Enclosing the natural occupation numbers of cyanogen bromide

Cyanogen bromide, BrCN, is linear, in the order Br–C–N along z. It has Br–C = 1.79 Å and C–N = 1.16 Å. Ĥ is the Coulomb Hamiltonian of 10 electrons (38 more are frozen) in 8 orbitals: 12σ² 4π⁴ 5π⁴ of Hartree–Fock (RHF) in cc-pVDZ, and the span of their 3 most occupied MP2 natural virtuals. Its rounded integrals define a finite-basis problem, not the continuum one. Energies are in mEh, with totals counted from E(RHF) = −2664.673 Eh. The Fock levels are 12σ −578 (83% on N), 4π −555 (41% on Br), 5π −446 (56% on Br), 6π 302 (50% on C) and 13σ 883. Percentages are uncertified weights of orbitals on atoms and, below, of vectors in excitations i → a of the RHF determinant (only the largest are listed).

ψ is the lowest of 326 ¹A₁ states (in C₂v), and n₁ ≥ … ≥ n₈ are the eigenvalues of its spin-summed one-electron density matrix. Given sharp floors L under its energy and β under the next level, bound them from the energies E and occupations of trial states φ: the normalized Møller–Plesset wavefunctions through a given order. Bounds are rounded outwards. Widths are taken from the printed bounds; other table entries, intermediate steps and diagnostics use unrounded values.

As an exception, sums of occupations come from their rounded bounds. The margin (±) from Weyl's inequality is rounded up.

The second ¹A₁ level (72% 5π → 6π), rounded down, is β = 306. A verified Cholesky factorization of Ĥ − β plus a rank-one term proves that only ψ lies below it (this step needs the whole matrix, and is not timed below). A converged Temple bound gives L ≈ −104.2984. By Eckart, the angle between φ and ψ has sin²θ ≤ (E − L)/(β − L). Half of any orbital's occupation is a probability, sin²α, and no measurement separates two states by more than their angle, so α moves by at most θ. By min–max this holds for each n_k.

Order 2 lies 1.0105 above L, so θ ≤ arcsin √(1.0105/410.298) ≈ 0.04965. Its n₆ = 0.0521 has α = 0.1622, so ψ's lies between 2 sin²(0.1622 − θ) and 2 sin²(0.1622 + θ), in [0.025, 0.089]. Its n₅ = 1.9499 has α = 1.4119, so ψ's lies between 2 sin²(1.4119 − θ) and 2 sin²(1.4119 + θ), in [1.914, 1.977]. Weyl's inequality with the trace distance gives only n₆ = 0.0521 ± 0.0993, which does not even prove it positive. The last column divides by the uncertified true n₆ = 0.0597.
φ | dimension | ms to find φ | E − L | θ ≤ | true θ (uncertified) | n₅ of φ | of ψ | n₆ of φ | of ψ | width/n₆
RHF | 1 | <0.1 | 104 | 0.529 | 0.26 | 2 | [1.491, 2] | 0 | [0, 0.509] | 8.5
order 1 | 43 | 0.6 | 9.03 | 0.149 | 0.075 | 1.9552 | [1.826, 2] | 0.0461 | [0, 0.177] | 3.0
order 2 | 249 | 1 | 1.01 | 0.0497 | 0.032 | 1.9499 | [1.914, 1.977] | 0.0521 | [0.025, 0.089] | 1.1
order 3 | 326 | 1 | 0.225 | 0.0235 | 0.016 | 1.9468 | [1.930, 1.961] | 0.0557 | [0.041, 0.073] | 0.54
order 4 | 326 | 2 | 0.0555 | 0.0117 | 0.0080 | 1.9445 | [1.936, 1.952] | 0.0580 | [0.050, 0.067] | 0.28
order 6 | 326 | 2 | 0.00391 | 0.00309 | 0.0021 | 1.9433 | [1.9411, 1.9453] | 0.0593 | [0.0571, 0.0614] | 0.072
order 8 | 326 | 2 | 0.000416 | 0.00101 | 0.00054 | 1.9429 | [1.9422, 1.9437] | 0.0596 | [0.0588, 0.0603] | 0.025

With order 8's θ ≤ 0.00101:
occupation | φ's natural orbital | in φ | α | in ψ
n₁, n₂ | 53% 4π | 1.9995 | 1.5555 | [1.99947, 1.99960]
n₃ | 100% 12σ | 1.9823 | 1.4765 | [1.98189, 1.98266]
n₄, n₅ | 53% 5π | 1.9429 | 1.4011 | [1.9422, 1.9437]
n₆, n₇ | 100% 6π | 0.0596 | 0.1735 | [0.0588, 0.0603]
n₈ | 100% 13σ | 0.0136 | 0.0826 | [0.01327, 0.01395]

The weak occupations, from n₆ on, add up to [0.1308, 0.1346], while 10 less the others gives [0.1307, 0.1348]. Between 0.02 and 1.98, a common rule for choosing active orbitals, lie n₄ to n₇, and provably no others. Lowering L by 0.1 would widen n₆ to [0.049, 0.071], by 1 to [0.030, 0.098] and by 10 to [0.0006, 0.2080].

Varying C–N, with new orbitals, order 8 gives:
C–N | E − L | β − L | θ ≤ | n₅ of φ | of ψ | n₆ of φ | of ψ
1.00 Å | 5.12×10⁻⁵ | 547 | 0.000306 | 1.9629 (4π) | [1.96270, 1.96304] | 0.0398 (6π) | [0.03959, 0.03994]
1.16 Å | 0.000416 | 410 | 0.00101 | 1.9429 (5π) | [1.9422, 1.9437] | 0.0596 (6π) | [0.0588, 0.0603]
1.40 Å | 0.00456 | 281 | 0.00404 | 1.8986 (5π) | [1.8950, 1.9021] | 0.1037 (6π) | [0.1001, 0.1073]
1.60 Å | 0.0688 | 215 | 0.0179 | 1.8490 (5π) | [1.829, 1.868] | 0.1530 (6π) | [0.134, 0.173]
1.90 Å | – | – | no bound | – | – | – | –

So n₆ rises at each step from 1.00 Å to 1.60 Å.